Temple and Schur bounds for Cu₃Mn as a triangle with a dangling site

Sites 1, 2, 3 are Cu²⁺ (s = 1/2); site 4 is Mn²⁺ (s = 5/2). H = Σ J Sᵢ·Sⱼ over 4 bonds (model values, cm⁻¹):
J = 30 on 1–3, 2–3
J = 25 on 3–4
J = −12 on 1–2
Bound E(S), the lowest energy of total spin S, and find the ground state's spin.

Bounds are rounded outwards (lower ones down, upper ones up), and the squared elements w and the terms of Schur's sum are rounded up. Errors and differences come from the printed numbers.

With S(…) summing spins, H is H₀ = −12 S₁·S₂ + 25 S(1,2,4)·S₃ plus V = 5 S₁·S₃ + 5 S₂·S₃. If S(1,2) and S(1,2,4) have spins a and b, H₀ has Kambe's levels ε = −6 a(a+1) − 12.5 b(b+1) + 12.5 S(S+1) − 0.375. Piece by piece,
  5 S₃·S(1,2) ≥ −5×(1/2)×(1 + 1) = −5
So V ≥ −5.

By Weyl, a sector's nth level is at least its nth ε − 5; ρ is this bound for n = 2. Its first Kambe state has ⟨H⟩ = η ≥ E, where each bond of V adds J × projection factors × the dot product of the groups it joins. V's squared elements w to other states follow from 6j symbols, and only nonzero ones are listed. Temple gives E ≥ η − Σw/(ρ − η) if η < ρ. The Schur complement gives E ≥ L if L < ρ and Σ w/(ε − 5 − L) ≤ η − L.

S = 3, 3 multiplets: (a, b) = (1, 7/2) at ε = −59.25, (1, 5/2) at 28.25, (0, 5/2) at 40.25.
  η = −59.25 + 5×(1/7)×(−9/4) + 5×(1/7)×(−9/4) = −1749/28, between −62.4642858 and −62.4642857, and ρ = 23.25.
  To (1, 5/2) at 28.25: w = (5 + 5)²×5/49 < 10.20409
  Temple: E ≥ −62.4642858 − 10.20409/85.7142857 ≥ −62.5834.
  Schur: L = −62.5832 works, as 10.20409/85.8332 ≤ 0.1188828 ≤ 0.1189142.

S = 2, 3 multiplets: (a, b) = (1, 5/2) at ε = −46.75, (0, 5/2) at −34.75, (1, 3/2) at 15.75.
  η = −46.75 + 5×(2/35)×(−7/4) + 5×(2/35)×(−7/4) = −47.75, and ρ = −39.75.
  To (1, 3/2) at 15.75: w = (5 + 5)²×7/50 = 14
  Temple: E ≥ −47.75 − 14/8 ≥ −49.500.
  Schur: L = −47.989 works, as 14/58.739 ≤ 0.2384 ≤ 0.239.

Diagonalization certifies −62.575757 ≤ E(3) ≤ −62.575756. Errors from that upper end, relative to η − E ≈ −62.4642857 + 62.575756 = 0.1114703, with Schur and Ritz keeping the lowest Kambe states exactly:
  Weyl: ≥ −64.25 (1502%)
  Temple: ≥ −62.5834 (6.9%)
  1 state: ≥ −62.5832 (6.7%), ≤ −62.4642857 (100%)
  2 states: ≥ −62.575757 (<0.01%), ≤ −62.575756 (<0.01%)
With the true second level, about 29.07576, in place of ρ, Temple's formula would give −62.4642857 − 10.20409/91.5400457 ≈ −62.575757, an error of <0.01%.

For other spins Weyl gives E(1) ≥ −39.25 from (1, 3/2), E(4) ≥ 35.75 from (1, 7/2). So S = 3 is lowest, by between −47.989 + 62.575756 = 14.586756 and −47.75 + 62.575757 = 14.825757 cm⁻¹.